Order of two Bloch levels at k = (1/2, 1/2, 0) in a body-centred tetragonal lattice with space group I4/mmm

A particle in the infinite continuum has H = −∇² + V, with

V = −0.3 C₁ + 0.2 C₂
C₁ = cos x cos z + cos y cos z
C₂ = cos x cos 3z + cos y cos 3z

The coordinates are the phases bᵢ·r of the conventional cell's reciprocal basis, so ∇² = ∂x² + ∂y² + 0.25∂z², with energies in units of ħ²b₁²/2m. Reciprocal vectors G = (h, j, l) have integer entries with h + j + l even, and |G|² = h² + j² + 0.25l².

At Bloch vector k = (1/2, 1/2, 0), sector A is even under (x, y, z) → (y, x, z) and (x, y, −z), and odd under (−y, −x, z). Sector B is even under (−y, −x, z), (y, x, z) and (−y, −x, −z). Bound their lowest levels, E_A and E_B, and Δ = E_B − E_A.

Bounds are rounded outwards (lower ones down, upper ones up). Percentages, and bounds on Δ for this V, come from the printed numbers.

Term by term V ≥ −(0.3×2 + 0.2×2) = −1, and subdividing the cell proves V ≥ v = −0.735.

Sector A has symmetrized waves of kinetic energy 0.5, 1.5, 2.5, …, of which 14 are needed.

function | kinetic energy t | mean square
f₁ = sin(x/2 + y/2) | 0.5 | 1/2
f₂ = sin(x/2 + y/2) cos 2z | 1.5 | 1/4
f₃ = sin(3x/2 − y/2) − sin(x/2 − 3y/2) | 2.5 | 1
f₄ = sin(3x/2 + y/2) cos z + sin(x/2 + 3y/2) cos z | 2.75 | 1/2
f₅ = sin(3x/2 − y/2) cos 2z − sin(x/2 − 3y/2) cos 2z | 3.5 | 1/2
f₆ = sin(3x/2 + 3y/2) | 4.5 | 1/2
f₇ = sin(x/2 + y/2) cos 4z | 4.5 | 1/4
f₈ = sin(3x/2 + y/2) cos 3z + sin(x/2 + 3y/2) cos 3z | 4.75 | 1/2
f₉ = sin(3x/2 + 3y/2) cos 2z | 5.5 | 1/4
f₁₀ = sin(5x/2 + y/2) + sin(x/2 + 5y/2) | 6.5 | 1
f₁₁ = sin(3x/2 − y/2) cos 4z − sin(x/2 − 3y/2) cos 4z | 6.5 | 1/2
f₁₂ = sin(5x/2 + y/2) cos 2z + sin(x/2 + 5y/2) cos 2z | 7.5 | 1/2
f₁₃ = sin(3x/2 + 3y/2) cos 4z | 8.5 | 1/4
f₁₄ = sin(5x/2 + y/2) cos 4z + sin(x/2 + 5y/2) cos 4z | 10.5 | 1/2

C₁f₁ = (1/2) f₄
C₂f₁ = (1/2) f₈
Vf₁ = −0.15 f₄ + 0.1 f₈
C₁f₄ = (1/2) f₁ + (1/2) f₂ + (1/4) f₃ + (1/4) f₅ + (1/2) f₆ + (1/2) f₉ + (1/4) f₁₀ + (1/4) f₁₂
C₂f₄ = (1/2) f₂ + (1/4) f₅ + (1/2) f₇ + (1/2) f₉ + (1/4) f₁₁ + (1/4) f₁₂ + (1/2) f₁₃ + (1/4) f₁₄
Vf₄ = −0.15 f₁ − 0.05 f₂ − 0.075 f₃ − 0.025 f₅ − 0.15 f₆ + 0.1 f₇ − 0.05 f₉ − 0.075 f₁₀ + 0.05 f₁₁ − 0.025 f₁₂ + 0.1 f₁₃ + 0.05 f₁₄

So f₁ has energy θ = 0.5, and squared couplings (after normalization) w₄ = 0.15² = 0.0225 and w₈ = 0.1² = 0.01. Orthogonal to f₁ and f₄, H ≥ t + v ≥ 1.5 − 0.735 = 0.765. So E = 0.4871 is a lower bound if the Schur complement of H − E on f₁ and f₄ is nonnegative. Each other function lowers that by at most the product of its couplings over t + v − E, which leaves 1/2 × [[a, b], [b, c]], with
a = 0.0129 − 0.01/3.5279 ≥ 0.01006
c = 2.2629 − 0.00125/0.2779 − 0.01125/1.2779 − 0.000625/2.2779 − 0.0275/3.2779 − 0.00125/4.2779 − 0.01375/5.2779 − 0.000625/6.2779 − 0.005/7.2779 − 0.0025/9.2779 ≥ 2.23698
b = −0.15
As a > 0 and ac ≥ b², E_A ≥ 0.4871. From above, f₁ + u f₄ has energy (0.5 − 0.3 u + 2.75 u²)/(1 + u²), and u = 0.066 gives E_A ≤ 0.4901.

Sector B starts at t = 0.5, 0.75, 1.5, …, of which ten are needed.

function | t | mean square
g₁ = cos(x/2 + y/2) | 0.5 | 1/2
g₂ = cos(x/2 − y/2) cos z | 0.75 | 1/4
g₃ = cos(x/2 + y/2) cos 2z | 1.5 | 1/4
g₄ = cos(3x/2 − y/2) + cos(x/2 − 3y/2) | 2.5 | 1
g₅ = cos(3x/2 + y/2) cos z + cos(x/2 + 3y/2) cos z | 2.75 | 1/2
g₆ = cos(x/2 − y/2) cos 3z | 2.75 | 1/4
g₇ = cos(3x/2 − y/2) cos 2z + cos(x/2 − 3y/2) cos 2z | 3.5 | 1/2
g₈ = cos(x/2 + y/2) cos 4z | 4.5 | 1/4
g₉ = cos(3x/2 + y/2) cos 3z + cos(x/2 + 3y/2) cos 3z | 4.75 | 1/2
g₁₀ = cos(3x/2 − y/2) cos 4z + cos(x/2 − 3y/2) cos 4z | 6.5 | 1/2

C₁g₁ = g₂ + (1/2) g₅
C₂g₁ = g₆ + (1/2) g₉
Vg₁ = −0.3 g₂ − 0.15 g₅ + 0.2 g₆ + 0.1 g₉
C₁g₂ = (1/2) g₁ + (1/2) g₃ + (1/4) g₄ + (1/4) g₇
C₂g₂ = (1/2) g₃ + (1/4) g₇ + (1/2) g₈ + (1/4) g₁₀
Vg₂ = −0.15 g₁ − 0.05 g₃ − 0.075 g₄ − 0.025 g₇ + 0.1 g₈ + 0.05 g₁₀

Here θ = 0.5, and w₂ = 0.3²/2 = 0.045, w₅ = 0.15² = 0.0225, w₆ = 0.2²/2 = 0.02 and w₉ = 0.1² = 0.01. Keeping g₁ and g₂, with E = 0.35 below 1.5 − 0.735:
a = 0.15 − 0.0425/1.665 − 0.01/3.665 ≥ 0.1217
c = 0.2 − 0.00125/0.415 − 0.01125/1.415 − 0.000625/2.415 − 0.005/3.415 − 0.0025/5.415 ≥ 0.1868
b = −0.15
As a > 0 and ac ≥ b², E_B ≥ 0.35. From above, g₁ + u g₂ has energy (0.5 − 0.3 u + 0.375 u²)/(1 + 0.5 u²), and u = 0.81 gives E_B ≤ 0.379.

So far −0.1401 ≤ Δ ≤ −0.1081, which already puts B lower. Now let P project on a sector's n functions of least kinetic energy, listed above or not. Ritz's upper bound ignores the rest. Schur's lower bound keeps the couplings to them, but lowers V to −0.735 among them. Aronszajn's lowers W = V + 0.735 ≥ 0 to WP(PWP)⁻¹PW, and also bounds the second level, which Temple's inequality needs.

sector | n | Ritz (upper) | Schur | Aronszajn | Temple | (upper − best lower)/splitting | time
A | 1 | 0.500 | 0.482 | 0.482 | 0.377 | 14% | 5 ms
A | 3 | 0.500 | 0.482 | 0.483 | 0.467 | 13% | 4 ms
A | 7 | 0.4900 | 0.4871 | 0.4871 | 0.4798 | 2.2% | 4 ms
A | 18 | 0.4875963 | 0.4875925 | 0.4875925 | 0.4875614 | 0.0029% | 6 ms
A | 41 | 0.48759280 | 0.48759279 | 0.48759279 | 0.48759277 | 7.7×10⁻⁶% | 7 ms
B | 1 | 0.50 | −0.07 | −0.02 | −1.27 | 403% | 4 ms
B | 3 | 0.379 | 0.352 | 0.353 | 0.273 | 20% | 4 ms
B | 7 | 0.3616 | 0.3579 | 0.3580 | 0.3339 | 2.8% | 4 ms
B | 17 | 0.358476 | 0.358457 | 0.358457 | 0.358151 | 0.015% | 5 ms
B | 39 | 0.35845867 | 0.35845836 | 0.35845836 | 0.35844981 | 0.00024% | 7 ms

Hence −0.12913444 ≤ Δ ≤ −0.12913412, and B is lower. Among all the levels at this k (uncertified), E_A is band 2 and E_B is band 1.

First-order perturbation theory gives Δ = 0, missing the splitting. Second order gives 0.5 − 0.0225/2.25 − 0.01/4.25 ≈ 0.487647 for A, which is provably too high, by about 0.042% of |Δ|. For B it gives 0.5 − 0.045/0.25 − 0.0425/2.25 − 0.01/4.25 ≈ 0.298758, which is provably too low, by about 46% of |Δ|.

With λV in place of V, the two unrounded second-order sums predict Δ ≈ −0.1889 λ².

λ | predicted | certified Δ
−1 | −0.189 | [−0.130, −0.129]
0.25 | −0.0118 | [−0.0114, −0.0113]
0.5 | −0.0472 | [−0.0411, −0.0410]
1 | −0.189 | [−0.130, −0.129]
2 | −0.756 | [−0.346, −0.345]
4 | −3.02 | [−0.819, −0.818]